CCl₃ torsion in trichloromethanol: the A–E splitting

The CCl₃ group of trichloromethanol (SMILES OC(Cl)(Cl)Cl) turns about its C–O bond. In cm⁻¹, on 2π-periodic functions,

H = −20.4 d²/dφ² + V, V = 596(1 − cos 3φ)/2 − 11(1 − cos 6φ)/2.

V was fitted to MP2/def2-TZVP energies along a relaxed scan, and F = 20.4 comes from the reduced moment of inertia; the rounded numbers define H.

H mixes the waves exp(imφ) only within a class of m modulo 3. Let E_A and E_E be the lowest levels for m ≡ 0 and m ≡ 1, and bound δ = E_E − E_A. All claims are about this model, not about experiment.

Bounds, including derived ones, are rounded outwards (lower ones down, upper ones up). Widths, ratios and the difference of two Ritz values come from the printed numbers.

With c = cos 3φ, V = 287 − 298c + 11c² ≥ 0. The positive function exp(bc) has local energy Hψ/ψ = V + 183.6(bc − b²(1 − c²)). At b = 0.74 that is 186.4606 − 162.136c + 111.5394c², least at c = 0.727, so by Barta's inequality both levels are at least 127.5.

In plane waves the diagonal is 20.4m² + 292.5, and m is coupled to m ± 3 by −149 and to m ± 6 by 2.75. For E_E keep the 3 waves m = −2, 1, 4, whose diagonal entries are 374.1, 312.9, 618.9. The lowest eigenvector of this block is about (0.552, 0.794, 0.255), and gives E_E ≤ 161.3.

Since V ≥ 0 and E_E ≤ 161.3, on the omitted waves H − E_E is at least the diagonal matrix 20.4m² − 161.3, which is 348.7 at m = −5, 838.3 at m = 7, 1144.3 at m = −8 and 1878.7 at m = 10, and larger beyond. Eliminating them (a Schur complement) therefore takes at most Σₘ H_am H_mb/(20.4m² − 161.3) from the block, as a matrix in a and b. The corners lose 149²/348.7 + 2.75²/1144.3 = 63.675 at m = −2 and 149²/838.3 + 2.75²/1878.7 = 26.487 at m = 4; the off-diagonal entries beside them lose −1.18 and −0.489, and the diagonal loses 0.0307 at m = 1. With 138.6 subtracted from its diagonal, the lowered block has the positive pivots 171.8, 47.09, 0.23. So E_E ≥ 138.6.

Keeping more waves of least |m| in each class gives:

waves | E_A | E_E | δ | width/final δ | time
1 | ≤ 292.5 | ≤ 313.0 | no bound | – | 2 ms
3 | [144.0, 155.3] | [138.6, 161.3] | [−17, 18] | 25 | 8 ms
5 | [147.96, 148.07] | [149.31, 149.61] | [1.24, 1.65] | 0.29 | 10 ms
7 | [147.97784, 147.97807] | [149.3698, 149.3709] | [1.3917, 1.3931] | 0.0010 | 30 ms
9 | [147.977870, 147.977871] | [149.369946, 149.369948] | [1.392075, 1.392078] | 2.2×10⁻⁶ | 40 ms

With 1 wave the omitted floor, 183.6 at |m| = 3, is not above the rounded upper bound 292.5, so E_A has no Schur bound. Barta's bound misses E_A by 20, or 14 times δ, and the Schur bound overtakes it with 3 waves. The two levels' brackets separate with 5 waves. The difference of two Ritz values is no bound: with 3 waves it is 6.0. For trichloromethanol the splitting is 41.733 to 41.734 GHz, 0.0682 of the free rotor's value 20.4 cm⁻¹.

Changing one thing at a time:

change | waves | E_A | δ | lower end/1.392075
cos 6φ term dropped | 9 | [151.96, 151.97] | [1.35686, 1.35688] | 0.975
coefficient 596 lowered to 510 | 9 | [134.82, 134.83] | [2.085, 2.086] | 1.50
coefficient 596 raised to 690 | 9 | [161.12, 161.13] | [0.9124, 0.9125] | 0.655

Without the term in cos 6φ H is Mathieu's operator with q = 596/183.6 ≈ 3.24619. The deep-well formula 1101.6·√(2/π)·q^(3/4)·exp(−4√q) gives 1.576, which is 1.16 times the certified 1.35686.

Gaps and ratios use the printed bounds unless stated. Intermediate decimals and uncertified values are each rounded from full precision. The final splitting is the row with 9 waves.